The hyperfine ground state of a colour centre with 18 nuclei

A spin 1, S₁, has H = Σ A S₁·I (model values, MHz) with 3 × ¹³C (I = 1/2, A = 30), 3 × ¹³C (I = 1/2, A = 20), 2 × ¹³C (I = 1/2, A = 6), 3 × ¹³C (I = 1/2, A = 4), 3 × ¹³C (I = 1/2, A = 2), 1 × ¹³C (I = 1/2, A = −5), 2 × ¹³C (I = 1/2, A = −10) and 1 × ¹⁴N (I = 1, A = −60). Bound the lowest energy E₀.

Bounds are rounded outwards (lower ones down, upper ones up), term by term in the sums for δ. Errors come from the printed bounds.

E₀ is at least the sum of the minima of H's parts, and for spins a ≤ b a dot product lies between −a(b+1) and ab. Nucleus by nucleus, E₀ ≥ −3×30×(1/2)×(1 + 1) − 3×20×(1/2)×(1 + 1) − 2×6×(1/2)×(1 + 1) − 3×4×(1/2)×(1 + 1) − 3×2×(1/2)×(1 + 1) − 5×1×(1/2) − 2×10×1×(1/2) − 60×1×1 = −252.5.

Call the groups' total spins S₂ to S₉. A star of bonds has no sign problem, so by Perron–Frobenius the ground state has each at its largest size, K = 3×1/2 = 3/2 for S₂, 3×1/2 = 3/2 for S₃, 2×1/2 = 1 for S₄, 3×1/2 = 3/2 for S₅, 3×1/2 = 3/2 for S₆, 1/2 for S₇, 2×1/2 = 1 for S₈ and 1 for S₉. Lieb–Mattis gives its total spin, S = |3/2 + 3/2 + 1 + 3/2 + 3/2 − 1/2 − 1 − 1 − 1| = 7/2. The collinear state gives E₀ ≤ −1×(30×3/2 + 20×3/2 + 6×1 + 4×3/2 + 2×3/2 + 5×1/2 + 10×1 + 60×1) = −162.5, and group by group E₀ ≥ −30×1×(3/2 + 1) − 20×1×(3/2 + 1) − 6×1×(1 + 1) − 4×1×(3/2 + 1) − 2×1×(3/2 + 1) − 5×1×(1/2) − 10×1×1 − 60×1×1 = −224.5.

Slice the couplings into nested layers, each with one coupling to a sum of spins S(…):
  10 S₁·S₂ ≥ −10×1×(3/2 + 1) = −25
  14 S₁·S(2,3) ≥ −14×1×(3 + 1) = −56
  2 S₁·S(2,3,4) ≥ −2×1×(4 + 1) = −10
  2 S₁·S(2,3,4,5) ≥ −2×1×(11/2 + 1) = −13
  2 S₁·S(2…6) ≥ −2×1×(7 + 1) = −16
  −5 S₁·S₇ ≥ −5×1×(1/2) = −2.5
  −10 S₁·S₈ ≥ −10×1×1 = −10
  −60 S₁·S₉ ≥ −60×1×1 = −60
So E₀ ≥ −192.5.

The negative couplings give at least −72.5, and the positive ones can be treated better. Split S₁ into 2 spins 1/2, and minimize each alone. For spin 1/2 and A > 0 the ground state has every group up and the central spin down, mixed with single flip-flops. Its energy is −ΣAK/2 − δ, where the secular equation reads δ = Σ A²K/(2ΣAK + 2δ − A). Here 2ΣAK = 180 and A²K = 30²×3/2 = 1350, 20²×3/2 = 600, 6²×1 = 36, 4²×3/2 = 24, 2²×3/2 = 6. The right side falls with δ, so upper and lower bounds alternate, starting from half the largest A:
  δ ≤ 15 gives δ ≥ 1350/180 + 600/190 + 36/204 + 24/206 + 6/208 ≥ 7.5 + 3.15 + 0.17 + 0.11 + 0.02 = 10.95
  δ ≥ 10.95 gives δ ≤ 1350/171.9 + 600/181.9 + 36/195.9 + 24/197.9 + 6/199.9 ≤ 7.86 + 3.3 + 0.19 + 0.13 + 0.04 = 11.52
  δ ≤ 11.52 gives δ ≥ 1350/173.04 + 600/183.04 + 36/197.04 + 24/199.04 + 6/201.04 ≥ 7.801 + 3.277 + 0.182 + 0.12 + 0.029 = 11.409
  δ ≥ 11.409 gives δ ≤ 1350/172.818 + 600/182.818 + 36/196.818 + 24/198.818 + 6/200.818 ≤ 7.812 + 3.282 + 0.183 + 0.121 + 0.03 = 11.428
So E₀ ≥ −72.5 − 2×(180/4 + 11.428) = −185.356.

From above, couple spins of sizes a and b to c (a ⊗ b → c), step by step. In a coupled state Sᵢ acts as gᵢS(X) (projection theorem), with g = 1 at first. Joining X to Y adds the energy G times the product S(X)·S(Y), where G = Σ A gᵢgⱼ over the bonds between them:
  Align S(1,9) to 2: g = 1/2, inner bonds −60×1 = −60.
  Align S(2,3,4) to 4: g = 1/4 for spin 1 and 3/8 for spin 3/2.
  Align S(7,8) to 3/2: g = 1/3 for spin 1/2 and 2/3 for spin 1.
  S(1,9) with S(2,3,4), 2 ⊗ 4 → 2: product (6 − 6 − 20)/2 = −10, G = 30×(3/8)×(1/2) + 20×(3/8)×(1/2) + 6×(1/4)×(1/2) = 10.125, energy −101.25; g scales by (6 − 10)/6 = −2/3 and 5/3.
  S(1,2,3,4,9) with S₅, 2 ⊗ 3/2 → 7/2: product (15.75 − 6 − 3.75)/2 = 3, G = 4×(−1/3) = −4/3, energy −4; g scales by (6 + 3)/15.75 = 4/7 and 3/7.
  S(1…5,9) with S(7,8), 7/2 ⊗ 3/2 → 2: product (6 − 15.75 − 3.75)/2 = −6.75, G = −5×(−4/21)×(1/3) − 10×(−4/21)×(2/3) = 100/63, energy −75/7; g scales by (15.75 − 6.75)/6 = 3/2 and −1/2.
  S(1…5,7,8,9) with S₆, 2 ⊗ 3/2 → 7/2: product (15.75 − 6 − 3.75)/2 = 3, G = 2×(−2/7) = −4/7, energy −12/7.
So E₀ ≤ −60 − 101.25 − 4 − 75/7 − 12/7 = −4975/28, with S = 7/2.

Diagonalizing 2794 states certifies −182.84 ≤ E₀ ≤ −182.83 MHz. Measured from the upper end, and relative to the 20.33 that it gains below the collinear state, the errors are 343% for nuclei, 205% for groups, 48% for layers, 12% for δ and 25% for the coupled state. At total Sᶻ = 7/2, ⟨Sᶻ⟩ ≈ −0.653 for S₁, 1.059 for S₂, 1.135 for S₃, 0.894 for S₄, 1.397 for S₅, 1.459 for S₆, −0.377 for S₇, −0.735 for S₈ and −0.680 for S₉, which add up to it apart from rounding.